Inner projections for two electrons on a sphere

Two electrons on the surface of a sphere in ℝ³ have H = −½(∇₁² + ∇₂²) + V, with V = 2/r along the chord r, for unit radius. For a radius of 2 bohr the energy is E/4 hartree. E is the lowest level of symmetry ¹D°, whose states are functions of r times (x₁y₂ − x₂y₁)(z₁ − z₂) + (x₁z₂ − x₂z₁)(y₁ − y₂).

Bounds are rounded outwards (lower ones down, upper ones up). Gaps come from the printed numbers.

Write the state as f(r) times the free state with orbital momenta 1 and 2. On f, H = 4 + K + V, and means ⟨…⟩ have the weight r⁵(4 − r²) on [0, 2]. Here Krᵏ = ¼k(k + 8) rᵏ − k(k + 4) rᵏ⁻², so Kr = −5/r + (9/4)r and Kr² = −12 + 5r². Its levels are 0, 5, 12, … ⟨Krᵏ⟩ = 0 and ⟨r⟩ = 32/21 give ⟨r⁻¹⟩ = 24/35, ⟨r²⟩ = 12/5, ⟨r³⟩ = 128/33, ⟨r⁴⟩ = 32/5 and ⟨r⁵⟩ = 1536/143.

Schwarz's inequality gives V ≥ |g⟩⟨g|/⟨g²/V⟩ for any g. Choosing g = (K − ε)f makes this weaker repulsion solvable: it lifts as many of K's levels above ε as the quadratic form G = ⟨fg⟩ + ⟨g²/V⟩ has negative directions. Try f = 1 + (2/5)r, with Kf = −2/r + (9/10)r and 1/V = r/2:
⟨f²⟩ = ⟨1 + (4/5)r + (4/25)r²⟩ = 1 + 128/105 + 48/125 = 6833/2625
⟨f Kf⟩ = ⟨−2/r − 4/5 + (9/10)r + (9/25)r²⟩ = −48/35 − 4/5 + 48/35 + 108/125 = 8/125
⟨rf²⟩ = ⟨r + (4/5)r² + (4/25)r³⟩ = 32/21 + 48/25 + 512/825 = 7824/1925
⟨rf Kf⟩ = ⟨−2 − (4/5)r + (9/10)r² + (9/25)r³⟩ = −2 − 128/105 + 54/25 + 384/275 = 1948/5775
⟨r(Kf)²⟩ = ⟨4/r − (18/5)r + (81/100)r³⟩ = 96/35 − 192/35 + 864/275 = 768/1925.
So G ≈ 0.26348 − 2.9404ε + 2.0322ε², negative from 0.096 to 1.351. Hence E − 4 ≥ 1.350. This f has the exact cusp, so (K + V)f = 4/5 + (9/10)r, with mean 1.35343 and variance 0.00387. Temple's bound with the free level 5 is 1.352.

At ε = 1.352, one level must be lifted:
f = 1 + 0.37r − 0.02r²
g = −1.85/r − 1.112 + 0.33226r − 0.07296r²
⟨fg⟩ ≈ ⟨−1.85/r − 1.7965 − 0.04218r + 0.0722162r² − 0.0336404r³ + 0.0014592r⁴⟩ ≈ −3.07717
⟨g²/V⟩ ≈ ⟨1.71125/r + 2.0572 + 0.003591r − 0.234497r² + 0.13633r³ − 0.0242417r⁴ + 0.00266158r⁵⟩ ≈ 3.07554.
G ≈ −0.00163 < 0, so E − 4 ≥ 1.352. Bazley's projection on 1, 2, 4, 8 and 16 of K's eigenfunctions gives 1.312, 1.3472, 1.35220, 1.352676 and 1.3527069.

Building f from the first n of 1, r, r², …, with Rayleigh–Ritz in the same, encloses E − 4. Gaps are relative to V's shift of this level, about 1.35.
n | lower | upper | gap | time
2 | 1.35256 | 1.35274 | 0.013% | 9 ms
3 | 1.3527065 | 1.3527088 | 0.00017% | 9 ms
4 | 1.352708487 | 1.352708530 | 3.2×10⁻⁶% | 10 ms
So 5.352708487 ≤ E ≤ 5.352708530.